A band-filling lower bound for the Kondo lattice model on the square lattice of staggered dimers at n = 1/4

Spin-½ electrons move on an infinite two-dimensional lattice with sites A and B in each cell. Each site i also has a localized spin ½, labelled i′. Each cell's bonds, with the far end's cell offset in brackets, are of three types:
  α (dimers): A–B, with t = 1
  β (between dimers): B–A(1,0), B–A(0,1), with t = 0.8
  γ (between dimers): B–A(1,1), with t = 0.8
Each site has four bonds.

  H = −Σ_bonds t T_ij + Σ_sites J_K S_i·S_i′,

with T_ij = Σ_σ (c†_iσ c_jσ + h.c.), n_i = n_i↑ + n_i↓ and S_i the spin at i. Here J_K = 4. There are n = 1/4 electrons per site, or 1/2 per cell, and e is the ground-state energy per site. How well does Pauli's principle for composite fermions bound e?

Bounds are rounded outwards (lower ones down, upper ones up). Gaps and percentages come from the printed numbers.

All sites are equivalent, so a ground state averaged over lattice symmetries and spin rotations has ⟨n_iσ⟩ = 1/8. Let F_i = (S_i′·σ)c_i, with σ the Pauli matrices, and y = S_i·S_i′. Summed over spin, c†F = 2y and F†F = (3/4)n_i − 2y. The mean anticommutators are 1 for c and 3/4 − 2⟨y⟩ for F, with no cross term, and ⟨y⟩ ≥ −3/16 makes the latter at most 9/8. For any μ and λ, H − (μ − 3λ/4)N is a quadratic form in (c, F), and each level ε of the hopping matrix gives it the block [[ε − μ, 1 + λ/2], [1 + λ/2, λ]]. Since 0 ≤ A†A ≤ {A, A†} for any sum A of these operators, the matching block of occupations lies between 0 and diag(1, 9/8). Its least energy f is the sum of the negative eigenvalues of that diagonal matrix times the form's block. They solve E² − τE + D = 0, with τ the product's trace and D its determinant. With both spins,
  e ≥ 0.25μ − 0.1875λ + 2 avg f(ε),
where avg is the mean over the levels.

At wave vector k the levels solve ε² − 2.92 − 2.88 cos k₁ − 2.88 cos k₂ − 1.6 cos(k₁ + k₂) − 1.28 cos(k₁ − k₂) = 0. Let w sum the products of t over the walks of j steps from A to each site. By j:
    1: 1 on B; 0.8 on B(−1,−1), B(−1,0), B(0,−1). Σw² = 2.92.
    2: 2.92 on A; 1.44 on A(−1,0), A(0,−1), A(0,1), A(1,0); 0.8 on A(−1,−1), A(1,1); 0.64 on A(−1,1), A(1,−1). Σw² = 18.92.
    3: 5.864 on B; 5.44 on B(−1,−1), B(−1,0), B(0,−1); 2.08 on B(0,1), B(1,0); 1.792 on B(−2,−1), B(−1,−2), B(−1,1), B(1,−1); 1.664 on B(−2,0), B(0,−2); 0.8 on B(1,1); 0.64 on B(−2,−2); 0.512 on B(−2,1), B(1,−2). Σw² ≈ 151.78.
    4: 18.92 on A; 12.5568 on 4 sites; 8.8192 on A(−1,−1), A(1,1); 7.8848 on A(−1,1), A(1,−1); 3.0976 on 4 sites; 2.304 on 4 sites; 1.8432 on 4 sites; 0.64 on A(−2,−2), A(2,2); 0.4096 on A(−2,2), A(2,−2). Σw² ≈ 1342.9.
The moment M_j = avg ε^j is (−1)^j w at the start, and M_2j = Σw². So M_2 = 2.92, M_4 = 18.92, M_6 ≈ 151.78 and M_8 ≈ 1342.9, and odd ones vanish. Numbers marked ≈ are rounded from exact fractions, which the later steps use.

A site's |t| add up to 3.4, so x = ε/3.4 lies in [−1, 1], and any polynomial p(x) ≤ f there gives a bound. It suffices that p ≤ 0, p ≤ τ and p² − τp + D ≥ 0, which exact root isolation confirms. The mean of x^j is M_j/3.4^j, shown rounded where it is long.
  μ = −3.5, λ = 0.3: τ = ε + 3.8375, D = 0.3375ε − 981/3200, p = −0.516x² + 0.409x − 0.082, and −149/160 + 2(−0.082 − 0.516 × 73/289) gives e ≥ −1.3560.
  μ = −3.5, λ = 0.5: τ = ε + 4.0625, D = 0.5625ε + 27/128, p = 0.03x⁴ + 0.326x³ − 0.526x² + 0.189x − 0.02, and −31/32 + 2(−0.02 − 0.526 × 73/289 + 0.03 × 0.14158) gives e ≥ −1.2660.
  μ = −3.5, λ = 0.5: τ = ε + 4.0625, D = 0.5625ε + 27/128, p = −0.193x⁶ − 0.196x⁵ + 0.275x⁴ + 0.536x³ − 0.596x² + 0.15x − 0.012, and −31/32 + 2(−0.012 − 0.596 × 73/289 + 0.275 × 0.14158 − 0.193 × 0.098250) gives e ≥ −1.2539.
For the last, with each entry rounded from its exact value:
ε | τ | D | roots | f | p
−3.4 | 0.663 | −1.702 | −1.015, 1.677 | −1.015 | −1.016
−2.55 | 1.513 | −1.223 | −0.584, 2.096 | −0.584 | −0.587
−1.7 | 2.363 | −0.745 | −0.282, 2.644 | −0.282 | −0.283
−0.85 | 3.213 | −0.267 | −0.081, 3.294 | −0.081 | −0.094
0 | 4.063 | 0.211 | 0.053, 4.010 | 0 | −0.012
0.85 | 4.913 | 0.689 | 0.145, 4.768 | 0 | −0.003
1.7 | 5.763 | 1.167 | 0.210, 5.552 | 0 | −0.011
2.55 | 6.613 | 1.645 | 0.259, 6.354 | 0 | −0.002
3.4 | 7.463 | 2.123 | 0.296, 7.166 | 0 | −0.036

Upper bounds come from trial states. Uncorrelated sites, filled at random so as to minimize just the on-site terms, have energy −0.75. A Fermi sea among frozen local spins (a net spin of 0.35 per site) gives e ≤ −0.8108. Separate strips holding 3/4 of the bonds, in matrix-product states of bond dimension 120, give e ≤ −1.0872. A gap is the distance from a lower bound to −1.0872, relative to the energy −0.75 + 1.0872 = 0.3372 gained over the uncorrelated sites.

Higher degrees use longer walks:
highest degree allowed | μ | λ | lower bound | gap | seconds
2 | −3.5 | 0.3 | −1.3560 | 80% | 0.2
4 | −3.5 | 0.5 | −1.2660 | 53% | 0.1
6 | −3.5 | 0.5 | −1.2539 | 49% | 0.1
8 | −3.52 | 0.58 | −1.2459 | 47% | 0.2
12 | −3.49 | 0.57 | −1.2402 | 45% | 0.2
16 | −3.47 | 0.57 | −1.2381 | 45% | 0.3
24 | −3.47 | 0.57 | −1.2364 | 44% | 0.6

Bounding the two parts of H separately gives −0.6982 for the free band (at degree 24) and −0.75 for the on-site term, or −1.4482 together, a gap of 107%. The table's last row closes 59% of that. With λ = 0, which leaves out the identity for F†F, degree 24 gives −1.5885 in place of −1.2364.

Anderson's bound instead spreads one cell of H − μN over equivalent terms of an operator h on the sites B00 A01 B01 A11, numbered from 1, and takes its lowest level over all particle numbers. Sites are named by position, so B10 is site B of cell (1,0). The best weights, at μ = −4.01, round to
  h = −T_23 − 1.6(T_12 + T_34)/2 − 0.8 T_14 + 3.83(S_1·S_1′ + S_4·S_4′)/2 + 4.17(S_2·S_2′ + S_3·S_3′)/2 + 3.72(n_1 + n_4)/2 + 4.3(n_2 + n_3)/2.
With 0, 1, 2, … electrons the lowest levels are about 0.00, −0.764, −0.761, −0.08, 1.02, 3.90, 7.23, 11.19, 16.04. The proved minimum gives e ≥ [−0.7645 − 4.01 × 0.5]/2 ≥ −1.3848.
Below, J_K varies, and new upper bounds are from mean-field states or uncorrelated sites.
J_K | separate parts | degree 24 | cluster | upper bound
1 | −0.8857 | −0.7645 | −0.9571 | −0.7033
2 | −1.0732 | −0.9001 | −1.0859 | −0.7272
4 | −1.4482 | −1.2364 | −1.3848 | −1.0872
8 | −2.1982 | −1.9662 | −2.0596 | −1.5000
16 | −3.6982 | −3.4568 | −3.5027 | −3.0000
The cluster never beats the degree-24 bound here.

Result: −1.2364 ≤ e ≤ −1.0872, a gap of 44%. The lower bound comes from band filling at degree 24, by a separate certificate that is not shown. The best mean-field energy found, −0.8108, is too high by 0.2764 to 0.4256.